Smearing bounds for a quantum plasma of four species

Point charges Z fill space on a rigid background of charge density −3/(4πr_s³), with Coulomb forces, in Hartree units. We bound the ground-state energy per particle, ε, at r_s = 0.04, 0.3, 2 and 3.

Species | Fixed share | Z | Mass | Statistics
A | 0.4 | 1 | 1 | Fermi, four flavours
B | 0.1 | 2 | 4 | Bose
C | 0.1 | 3 | 5 | Fermi, one flavour
D | 0.4 | 4 | 8 | Bose

Bounds are rounded outwards (lower ones down, upper ones up) unless marked ≈, and each species' trial energy is rounded up. Gaps come from the printed numbers.

Following Lieb and Narnhofer, smear each charge over a radius R, with a share Q(y) of it within yR. By Newton's theorem that lowers the repulsion, and with the self-energies Z²α/R added the electrostatic energy is positive. Here α = (1 + ∫₀¹Q²/y² dy)/2. The background costs ZβR²/(2r_s³) more, with β = ∫₀¹y² dQ. The best R = r_s∛(Zα/β) bounds the potential energy by −cZ^(5/3)/r_s, where c = (3/2)∛(α²β).

(a) The density ∝ (1 + 5y²)(1 − y⁴) has Q = (21/40)y³ + (63/40)y⁵ − (9/40)y⁷ − (7/8)y⁹, so Q²/y² = (441/1600)y⁴ + (1323/800)y⁶ + (3591/1600)y⁸ − (651/400)y¹⁰ − (4329/1600)y¹² + (63/160)y¹⁴ + (49/64)y¹⁶. Then 2α = 1 + 441/8000 + 189/800 + 399/1600 − 651/4400 − 333/1600 + 21/800 + 49/1088 = 29358/23375, and β = 63/200 + 9/8 − 7/40 − 63/88 = 151/275. So ∛(α/β) = 1.046 and c ≤ 0.9008.

(b) The density ∝ (1 + 5y³)(1 − y³) has Q = (3/4)y³ + (3/2)y⁶ − (5/4)y⁹, so Q²/y² = (9/16)y⁴ + (9/4)y⁷ + (3/8)y¹⁰ − (15/4)y¹³ + (25/16)y¹⁶. Then 2α = 1 + 9/80 + 9/32 + 3/88 − 15/56 + 25/272 = 262197/209440, and β = 9/20 + 9/8 − 45/44 = 243/440. So ∛(α/β) = 1.043 and c ≤ 0.9006.

(c) The density ∝ y²(1 + 3y³)(1 − y⁴) has Q = (72/77)y⁵ + (135/77)y⁸ − (40/77)y⁹ − (90/77)y¹², so Q²/y² = (5184/5929)y⁸ + (19440/5929)y¹¹ − (5760/5929)y¹² + (18225/5929)y¹⁴ − (2160/539)y¹⁵ + (1600/5929)y¹⁶ − (24300/5929)y¹⁸ + (7200/5929)y¹⁹ + (8100/5929)y²². Then 2α = 1 + 576/5929 + 1620/5929 − 5760/77077 + 1215/5929 − 135/539 + 1600/100793 − 24300/112651 + 360/5929 + 8100/136367 = 670173615/572605033, and β = 360/539 + 108/77 − 360/847 − 540/539 = 3816/5929. So ∛(α/β) = 0.9688 and c ≤ 0.9061.

The uniform ball has α = β = 3/5 and c = 9/10, the best of these. Here ⟨Z^(5/3)⟩ = 0.4 + 0.1 × 3.1748 + 0.1 × 6.2403 + 0.4 × 10.079 = 5.3731, which one radius for all would raise to ∛(⟨Z²⟩²⟨Z⟩) = ∛(8.1² × 2.5) = 5.4740. Ideal Fermi seas bound the kinetic energy by (0.4 × 0.20515 + 0.1 × 0.041030)/r_s² ≈ 0.086163/r_s². From above, fermions take the best of a Fermi sea, a polarized one and a polarized determinant of Gaussians on a bcc lattice while bosons take a Bogoliubov state or a bcc crystal of Gaussians. The species are either mixed but independent, or apart in neutral domains, and the table has each one's energy per particle.

r_s | 0.04 | 0.3 | 2 | 3
ε ≥, uniform balls of one radius | −69.4 | −15.47 | −2.442 | −1.633
ε ≥, (a) | −67.2 | −15.18 | −2.399 | −1.604
ε ≥, (b) | −67.2 | −15.18 | −2.398 | −1.604
ε ≥, (c) | −67.9 | −15.28 | −2.413 | −1.614
ε ≥, uniform balls with R ∝ ∛Z | −67.1 | −15.17 | −2.397 | −1.603
A mixed | 123.3 (sea) | 1.63 (sea) | −0.047 (sea) | −0.047 (polarized)
B mixed | −10.7 (Bogoliubov) | −2.26 (crystal) | −0.506 (crystal) | −0.350 (crystal)
C mixed | −18.7 (sea) | −6.74 (crystal) | −1.236 (crystal) | −0.841 (crystal)
D mixed | −89.6 (crystal) | −20.77 (crystal) | −3.590 (crystal) | −2.430 (crystal)
ε ≤, mixed | 10.6 | −8.55 | −1.629 | −1.109
A apart | 426.0 (sea) | 6.53 (sea) | −0.007 (sea) | −0.043 (sea)
B apart | −22.7 (Bogoliubov) | −3.56 (Bogoliubov) | −1.047 (crystal) | −0.743 (crystal)
C apart | 15.4 (sea) | −11.57 (crystal) | −2.384 (crystal) | −1.639 (crystal)
D apart | −95.6 (crystal) | −23.64 (crystal) | −4.139 (crystal) | −2.805 (crystal)
ε ≤, apart | 131.5 | −8.35 | −2.001 | −1.377
best gap/(0.9⟨Z^(5/3)⟩/r_s) | 64% | 41% | 16% | 14%

With each species in its own neutral domain, the kinetic bound becomes 0.29529/r_s², so ε ≥ 63.6 at r_s = 0.04. That exceeds the upper bound, so there they don't separate in that way.